Ground-state bootstrap of a soft mode with two components

On the whole of ℝ², with ħ = 1, H = ½(p_x² + p_y²) + V and
  V = (x² + y²) + 0.25(x² + y²)² + x²y² + xy.
Bound the ground energy E₀ on both sides.

Bounds, including derived ones, are rounded outwards (lower ones down, upper ones up). Widths, growth factors and percentages come from the printed numbers, and keep two significant digits.

Expanded, V = 0.25x⁴ + 1.5x²y² + 0.25y⁴ + x² + xy + y². The ground state is invariant under (x, y) → (−x, −y) and (x, y) → (y, x). The partial derivatives of V are
  V_x = x³ + 3xy² + 2x + y
  V_y = 3x²y + y³ + x + 2y
Stationarity, ⟨[H, O]⟩ = 0, gives
  O = xp_x: ⟨p_x²⟩ = ⟨x⁴⟩ + 3⟨x²y²⟩ + 2⟨x²⟩ + ⟨xy⟩
So E₀ = ⟨ε⟩, with ε = 0.75x⁴ + 4.5x²y² + 0.75y⁴ + 2x² + 2xy + 2y².

Every state has ⟨O†O⟩ ≥ 0, and the ground state also has ⟨O†[H, O]⟩ ≥ 0, as O cannot lower its energy. For O = ∂_x + W, with a polynomial W, these are ⟨P⟩ ≥ 0 and ⟨N⟩ ≥ 0, where
  P = xV_x + W² − W_x, N = ½V_xx − 2WV_x + 0.5|∇W|², and likewise in the other variables.

From below:
  O = ∂_x + 1.6x + 0.3y: P₁ = x⁴ + 3x²y² + 4.56x² + 1.96xy + 0.09y² − 1.6
  O = ∂_y + 0.3x + 1.6y: P₂ = 3x²y² + y⁴ + 0.09x² + 1.96xy + 4.56y² − 1.6
  ε − 0.5P₁ − 0.5P₂ = 0.25x⁴ + 1.5x²y² + 0.25y⁴ − 0.325x² + 0.04xy − 0.325y² + 1.6
This equals 1.49 + vᵀGv, where the positive pivots of G's Gaussian elimination show that it is a sum of squares:
  v = (y², xy, x², 1), G = [0.25, 0, 0.246, −0.1625; 0, 1.008, 0, 0.02; 0.246, 0, 0.25, −0.1625; −0.1625, 0.02, −0.1625, 0.11], pivots ≈ 0.25, 1.0, 0.0079, 0.0031
Hence E₀ ≥ 1.49.

From above:
  O = ∂_x + 2.1x: N₃ = −4.2x⁴ − 12.6x²y² − 6.9x² − 4.2xy + 1.5y² + 3.205
  O = ∂_y + 2.1y: N₄ = −12.6x²y² − 4.2y⁴ + 1.5x² − 4.2xy − 6.9y² + 3.205
  −ε − 0.26N₃ − 0.26N₄ = 0.342x⁴ + 2.052x²y² + 0.342y⁴ − 0.596x² + 0.184xy − 0.596y² − 1.6666
This equals −1.94 + vᵀGv:
  v = (y², xy, x², 1), G = [0.342, 0, 0.34, −0.298; 0, 1.372, 0, 0.092; 0.34, 0, 0.342, −0.298; −0.298, 0.092, −0.298, 0.2734], pivots ≈ 0.34, 1.4, 0.0040, 0.0068
Hence E₀ ≤ 1.94.

Give weight 1 to x and y and weight 2 to each momentum. Both conditions, for all O up to a total weight, and stationarity, for products of two such O, form a semidefinite program in the moments. Its least and greatest ⟨H⟩ bound E₀, and its duals are checked exactly. The width between the bounds is relative to the zero-point energy, E₀ − min V ≈ 1.66.

constraints | free moments | lower | upper | width | seconds
⟨V⟩ with position moments only | 5 | −0.0001 | none | — | 0.02
weight 2, without ⟨O†[H, O]⟩ ≥ 0 | 5 | 1.49 | none | — | 0.02
weight 2 (8 operators) | 5 | 1.49 | 1.93 | 0.27 | 0.03
weight 3 (16 operators) | 10 | 1.66067 | 1.673 | 0.0074 | 0.05
weight 4 (30 operators) | 16 | 1.6614301 | 1.66155 | 7.2×10⁻⁵ | 0.1
weight 5 (50 operators) | 25 | 1.66143247 | 1.66143255 | 4.8×10⁻⁸ | 0.2

Trial states give E₀ ≤ 1.683 (Hartree product) and E₀ ≤ 1.66143248 (44 oscillator states a variable). The bootstrap's upper bound passes the first at weight 3.

With constraints left out at weight 4, each bound's distance from the opposite end of the best interval, [1.66143247, 1.66143248], grows by the factor in brackets:

restriction | lower | upper
momenta appear in no product | 1.6586 (×1200) | 1.93 (×2300)
no product of two momenta | 1.661413 (×8.2) | 1.66155 (×1.0)
no O above weight 2 mixes variables | 1.6559 (×2300) | 1.681 (×170)
⟨O†O⟩ only without momenta | 1.46 (×85000) | 1.685 (×200)
⟨O†O⟩ only to weight 3 | 1.66067 (×320) | 1.6639 (×21)

The same constraints bound other means. The further columns are uncertified.

mean of | certified at weight 4 | a loose optimum at weight 2, without ⟨O†[H, O]⟩ ≥ 0 | Hartree product state
x² | [0.27245, 0.27262] | 0.3217 | 0.26
xy | [−0.03324, −0.03307] | −0.056 | 0 within 10⁻⁴
x⁴ | [0.21597, 0.21611] | 0.2039 | 0.20
p_x² | [0.93695, 0.93709] | 0.80 | 0.94

The loose optimum has ⟨x⁴⟩/⟨x²⟩² = 1.97, while the true ratio is in [2.905, 2.912]. The variance of x is at least 0.272, so the dipole sum rule makes its polarizability at least 4 × 0.272² ≥ 0.295. A Gaussian with variances 0.26 and 0.26 gives E₀ ≤ 1.6844, above the best upper bound by 1.4% of the zero-point energy.